Proving the ground-state spin of a seven-site cluster with 13 bonds as the repulsion varies

The seven sites have one orbital each, and the 13 bonds are 1–2–…–7, 1–3, 1–4, 1–6, 1–7, 2–5, 2–6 and 4–6. The Hamiltonian is H = −t Σ hᵢⱼ + U Σ nᵢ↑nᵢ↓, where hᵢⱼ = Σσ (c†ᵢσ cⱼσ + h.c.) hops along a bond. Here t = −1, so energies are in units of |t|.

E(S) is the finite model's lowest energy with six electrons and total spin S. Which spin is lowest at each point of 6 ≤ U ≤ 24?

Lower bounds are rounded down, intervals where the spin is proved are rounded inwards, and those that contain a crossing outwards. Percentages come from the printed intervals.

The one-electron levels are −2.344, −1.618, −1.269, 0, 0.618, 0.685 and 3.928, so six free electrons close a shell below a gap of 1.269. Values on a grid prove nothing in between, but each E is a minimum of functions linear in U, and so is concave. It therefore lies above the chord through any two lower bounds, between their points, and below the straight line ⟨H(U)⟩ of any one trial state, whose slope is that state's number of doubly occupied sites. The lower bounds below come from verified Cholesky factorizations (the numbers of multiplets are 490 for S = 0, 588 for S = 1 and 140 for S = 2; 1.1 s in all), and the lines from the lowest state at each point, rounded upwards.

U | E(0) ≥ | line above E(0) | E(1) ≥ | line above E(1) | E(2) ≥ | line above E(2) | other spins ≥
6 | −5.4436 | −7.6987 + 0.3759U | −5.1868 | −6.8143 + 0.2713U | −4.5689 | −5.4268 + 0.143U | −3.9279
8 | −4.8604 | −6.648 + 0.2235U | −4.7570 | −6.1128 + 0.1695U | −4.3487 | −5.0102 + 0.0827U | −3.9279
10 | −4.5222 | −5.7466 + 0.1225U | −4.4837 | −5.4339 + 0.0951U | −4.2217 | −4.6995 + 0.0478U | −3.9279
11.5 | −4.3598 | −5.4594 + 0.0957U | −4.3599 | −5.1848 + 0.0718U | −4.1619 | −4.5449 + 0.0334U | −3.9279
12 | −4.3138 | −5.3764 + 0.0886U | −4.3255 | −5.1154 + 0.0659U | −4.1461 | −4.5056 + 0.03U | −3.9279
16 | −4.0422 | −4.8733 + 0.052U | −4.1287 | −4.7164 + 0.0368U | −4.0603 | −4.3083 + 0.0156U | −3.9279
20 | −3.8743 | −4.5522 + 0.034U | −4.0115 | −4.4787 + 0.0234U | −4.0113 | −4.2049 + 0.0097U | −3.9279
24 | −3.7607 | −4.3314 + 0.0238U | −3.9338 | −4.3214 + 0.0162U | −3.9792 | −4.1389 + 0.0067U | −3.9279

The lines above E(1) from U = 12 and 16 meet at U ≈ 13.711, at a height of −4.2118. The nearest rival chord, under E(0), is at −4.1976 there and clears both ends too, so S = 1 on that whole interval. Between U = 10 and 11.5, the chord under E(1) minus the line −5.7466 + 0.1225U above E(0) goes from 0.0379 to −0.02205, which gives S = 0 from 10 up to 10.948. Between U = 12 and 11.5, the chord under E(0) minus the line −5.1154 + 0.0659U above E(1) goes from 0.0108 to −0.00225, which gives S = 1 from 12 down to 11.587. Between U = 24 and 20, the chord under E(1) minus the line −4.1389 + 0.0067U above E(2) goes from 0.0443 to −0.0066, which gives S = 2 from 24 down to 20.519. The points were chosen one at a time, each near the middle of a long stretch that was still open. Using every interval's chords and the lines from its two ends, they decide this much:

point added | proved | share of the range left open
6 and 24 | S = 0 on (6, 6.83); S = 2 on (23.3, 24) | 92%
16 | S = 0 on (6, 6.94); S = 1 on (15.18, 18.52); S = 2 on (21.5, 24) | 62%
12 | S = 0 on (6, 7.1); S = 1 on (11.92, 18.52); S = 2 on (21.5, 24) | 43%
10 | S = 0 on (6, 7.28) and (9.29, 10.87); S = 1 on (11.72, 18.52); S = 2 on (21.5, 24) | 32%
20 | S = 0 on (6, 7.28) and (9.29, 10.87); S = 1 on (11.72, 19.94); S = 2 on (20.07, 24) | 17%
8 | S = 0 on (6, 10.87); S = 1 on (11.72, 19.94); S = 2 on (20.07, 24) | 5.4%
11.5 | S = 0 on (6, 11.42); S = 1 on (11.54, 19.94); S = 2 on (20.07, 24) | 1.4%

The singlet and the triplet cross somewhere in 11.42 ≤ U ≤ 11.54. At U = 11.5 their lines' slopes are 0.0957 and 0.0718, so raising U favours the triplet. The triplet and the quintet cross somewhere in 19.94 ≤ U ≤ 20.07. At U = 20 their lines' slopes are 0.0234 and 0.0097, so raising U favours the quintet.